A particle in a dodecomino

A B · ·
C D E F
G H I ·
J K L ·

A to L are unit squares. Bound the lowest eigenvalue λ of the continuum −∇² in the lettered region, with ψ = 0 on its walls. How much does λ rise when one square is removed?

Bounds, including those on each rise, are rounded outwards (lower ones down, upper ones up). Gaps and rises come from the printed bounds.

Enlarging the region lowers λ, so the enclosing 4×4 box gives λ ≥ π²(1/16 + 1/16) ≥ 1.233. Rounding it into a disc of the same area 12 also lowers it (Faber–Krahn), so λ ≥ 2.4048²π/12 ≥ 1.514. Along a wall-to-wall chord of length ℓ, the kinetic energy is at least π²/ℓ² per unit probability. Summed over the axis-parallel chords through a point, 1/ℓ² is 1/16 + 1/16 = 1/8 in C and D; 1/16 + 1/9 = 25/144 in E, G, H, J and K; 1/9 + 1/9 = 2/9 in I and L; 1/16 + 1/4 = 5/16 in A and B; 1/16 + 1 = 17/16 in F. So λ ≥ π²/8 ≥ 1.233.

The inscribed 3×3 rectangle CDEGHIJKL gives λ ≤ 2π²/9 ≤ 2.194. A better trial state mixes the normalized ground states of two rectangles, each extended by zero: u₁ on CDEGHIJKL (3×3, level 2.194) and u₂ on ABCDGHJK (2×4, level 3.085). Where they overlap, (∫uᵢuⱼ, ∫∇uᵢ·∇uⱼ) is (0.722, 1.24) for u₁u₂. These are rounded to the safe side, and ψ = 10u₁ + 3u₂ has ∫ψ² ≥ 152.32 and ∫|∇ψ|² ≤ 321.565, so λ ≤ 2.112.

Hersch's method gives each shared edge its own number p, and adds p∫ψ² over that edge to the energy on one side and −p∫ψ² on the other, which changes nothing in total. Each square then separates into intervals with these Robin coefficients at their ends (∞ at walls), and λ is at least the lowest square's level. The table gives each interval's two coefficients and its ground state, with rounded constants and coordinates measured within the square, and adds up the exact levels, each rounded down.

square | x ends: ground state | y ends: ground state | level ≥
A | (∞, −0.45): sin(1.22x) | (−0.86, ∞): sin(0.639(1−y)) | 1.479 + 0.408 = 1.887
B | (0.45, ∞): sin(1.81(1−x)) | (−1.43, ∞): sinh(1.19(1−y)) | 3.290 − 1.407 = 1.883
C | (∞, −0.49): sin(1.18x) | (−0.13, 0.86): cos(0.703y + 0.18) | 1.382 + 0.493 = 1.875
D | (0.49, 0.93): cos(1.11x − 0.42) | (−0.22, 1.43): sin(0.794(1−y) + 0.51) | 1.235 + 0.629 = 1.864
E | (−0.93, 2.84): sinh(0.672(1−x) + 0.24) | (−0.07, ∞): sin(1.52(1−y)) | −0.452 + 2.325 = 1.873
F | (−2.84, ∞): sinh(2.82(1−x)) | (∞, ∞): sin(πy) | −7.952 + 9.869 = 1.917
G | (∞, −0.58): sin(1.08x) | (0.72, 0.13): cos(0.853y − 0.70) | 1.159 + 0.726 = 1.885
H | (0.58, 0.56): cos(1.02x − 0.52) | (0.73, 0.22): cos(0.912y − 0.68) | 1.039 + 0.831 = 1.870
I | (−0.56, ∞): sin(1.10(1−x)) | (0.72, 0.07): cos(0.812y − 0.73) | 1.209 + 0.658 = 1.867
J | (∞, −0.61): sin(1.04x) | (∞, −0.72): sin(0.891y) | 1.082 + 0.794 = 1.876
K | (0.61, 0.61): cos(1.05x − 0.53) | (∞, −0.73): sin(0.876y) | 1.105 + 0.767 = 1.872
L | (−0.61, ∞): sin(1.04(1−x)) | (∞, −0.72): sin(0.891y) | 1.082 + 0.794 = 1.876

Hence λ ≥ 1.864, set by D. Subdividing tightens this. Each row below uses the optimal p on its grid for the lower bound, and Rayleigh–Ritz with piecewise biquadratic functions for the upper one. Graded parts grow as 1:3:5:… from both ends.

parts per side | numbers p | functions | lower | upper | gap/upper | time
1 | 16 | 33 | 1.872 | 1.943 | 3.7% | 5 ms
2 equal | 80 | 161 | 1.896 | 1.933 | 1.9% | 10 ms
4 equal | 352 | 705 | 1.912 | 1.930 | 0.93% | 30 ms
8 equal | 1472 | 2945 | 1.9210 | 1.9286 | 0.39% | 0.1 s
8 graded | 1472 | 2945 | 1.9241 | 1.9280 | 0.20% | 80 ms
16 graded | 6016 | 12033 | 1.9267 | 1.9279 | 0.062% | 0.4 s

The certificate's 1.864 closes 85% of the gap between Faber–Krahn's 1.514 and the upper bound 1.9279.

Removing a square can only raise λ. The same method encloses the new level, here for seven of the squares, favouring the well-occupied ones, beside the (uncertified) probability that each held before. Rises are measured from [1.9267, 1.9279].

removed | probability | lower | upper | rise
B | 1.8% | 2.148 | 2.150 | 11% to 12%
C | 7.9% | 2.657 | 2.663 | 37% to 39%
D | 20% | 3.399 | 3.404 | 76% to 77%
G | 10% | 3.065 | 3.075 | 58% to 60%
H | 31% | 4.454 | 4.464 | 131% to 132%
I | 9.7% | 2.859 | 2.864 | 48% to 49%
J | 2.7% | 2.285 | 2.291 | 18% to 19%